Low levels of the attractive Hellmann potential in two dimensions, bounded by tangent power laws

In the continuum in two dimensions, H = −½∇² + V(r) in atomic units, with V(r) = −(1 + e^(−0.2r))/r. A level (n,ℓ) has n radial nodes and angular momentum ℓ. Bound (0,0), (0,1), (1,0), (0,2), (1,1), (2,0), (1,2), (1,3) and (3,0), with errors relative to each level's binding energy.

Bounds are rounded outwards (lower ones down, upper ones up). Errors and gaps come from the printed numbers.

Here V′ = 1/r² + 0.2(5 + r)e^(−0.2r)/r² is positive, and V″ = −2/r³ − 0.04(50 + 10r + r²)e^(−0.2r)/r³. If V is a convex function of h(r), each tangent c + a h lies below V and bounds every level from below, by min–max. Concavity gives upper bounds. Any contact radius t is valid. The tables round the best t, and give the tangent's a and c, the level in the potential a h, and the bound that results. Errors are measured from the middle of the node count's intervals, in the last table.

For h = −1/r, rV″ + 2V′ = −0.04e^(−0.2r) is negative, so V is concave in h. Then a = 1 + (1 + 0.2t)e^(−0.2t) and c = 0.2e^(−0.2t). The Coulomb levels give E ≤ c − 0.5a²/N², with N = n + ℓ + 0.5. This is best where t³V′ = t + (t + 0.2t²)e^(−0.2t) equals N².
level | N | t | a | c | level of a h | upper | error
(0,0) | 0.5 | 0.125 | 1.999693 | 0.19506 | −7.99754 | −7.8024 | 0.032%
(0,1) | 1.5 | 1.14 | 1.97764 | 0.15922 | −0.86912 | −0.7099 | 0.81%
(1,0) | 1.5 | 1.14 | 1.97764 | 0.15922 | −0.86912 | −0.7099 | 1.4%
(0,2) | 2.5 | 3.4 | 1.8511 | 0.10132 | −0.27413 | −0.1728 | 3.7%
(1,1) | 2.5 | 3.4 | 1.851 | 0.1013 | −0.2741 | −0.172 | 8.4%
(2,0) | 2.5 | 3.4 | 1.851 | 0.1013 | −0.2741 | −0.172 | 9.7%
(1,2) | 3.5 | 8.1 | 1.5185 | 0.03958 | −0.09412 | −0.0545 | 18%
(1,3) | 4.5 | 18 | 1.1257 | 0.00546 | −0.03129 | −0.0258 | 17%
(3,0) | 3.5 | 8.1 | 1.5185 | 0.03958 | −0.09412 | −0.0545 | 25%

For h = −1/r^(3/2), rV″ + 5V′/2 = 0.5/r² − 0.02(5 + 2r)(r − 5)e^(−0.2r)/r² is positive, so V is convex in h. Then a = 2√t/3 + 2√t (5 + t)e^(−0.2t)/15 and c = (2t − 5)e^(−0.2t)/(15t) − 1/(3t). By scaling, E ≥ c + 0.5ε(2a)⁴, where ε is a node-count bound for −∇² − 1/r^(3/2).
level | ε | t | a | c | level of a h | lower | error
(0,0) | −88.35 | 0.053 | 0.3069 | −12.38 | −6.27 | −18.7 | 140%
(0,1) | −0.017801 | 0.91 | 1.2626 | −0.5605 | −0.3619 | −0.923 | 29%
(1,0) | −0.20107 | 0.4 | 0.84199 | −1.480 | −0.808 | −2.29 | 218%
(0,2) | −0.00062845 | 2.9 | 2.13962 | −0.10465 | −0.10537 | −0.211 | 18%
(1,1) | −0.0017443 | 2 | 1.8276 | −0.1890 | −0.1557 | −0.345 | 84%
(2,0) | −0.0097427 | 1.12 | 1.3958 | −0.4289 | −0.2958 | −0.725 | 281%
(1,2) | −0.00014243 | 5.3 | 2.6302 | −0.03849 | −0.05453 | −0.0931 | 40%
(1,3) | −0.00002495 | 12.6 | 3.0366 | −0.01786 | −0.01697 | −0.0349 | 13%
(3,0) | −0.0013079 | 2.2 | 1.906 | −0.1632 | −0.1381 | −0.302 | 316%

From below, V ≥ −2/r gives E ≥ −2/N²: −8.00 for (0,0), −0.889 for (0,1), −0.889 for (1,0), −0.320 for (0,2), −0.320 for (1,1), −0.320 for (2,0), −0.1633 for (1,2), −0.0988 for (1,3) and −0.1633 for (3,0).

A validated node count gives the true levels. They are shown with the gap between the best bounds above, the uncertified mean radius, and the local power 1 + rV″/V′ there:
level | E between | envelope gap | ⟨r⟩ | power
(0,0) | −7.80488 and −7.80487 | 2.5% | 0.250 | −1.00
(0,1) | −0.71572 and −0.71571 | 25% | 1.53 | −1.04
(1,0) | −0.71974 and −0.71973 | 25% | 1.78 | −1.05
(0,2) | −0.17945 and −0.17944 | 21% | 4.11 | −1.16
(1,1) | −0.1878 and −0.1877 | 79% | 4.88 | −1.21
(2,0) | −0.1905 and −0.1904 | 78% | 5.12 | −1.22
(1,2) | −0.06668 and −0.06667 | 58% | 10.4 | −1.39
(1,3) | −0.03095 and −0.03094 | 29% | 20.2 | −1.26
(3,0) | −0.07261 and −0.07260 | 150% | 11.2 | −1.40

Of the eight steps between these levels in order of energy, the envelopes prove (0,0) < (1,0), (0,1) < (2,0), (0,2) < (3,0) and (1,2) < (1,3).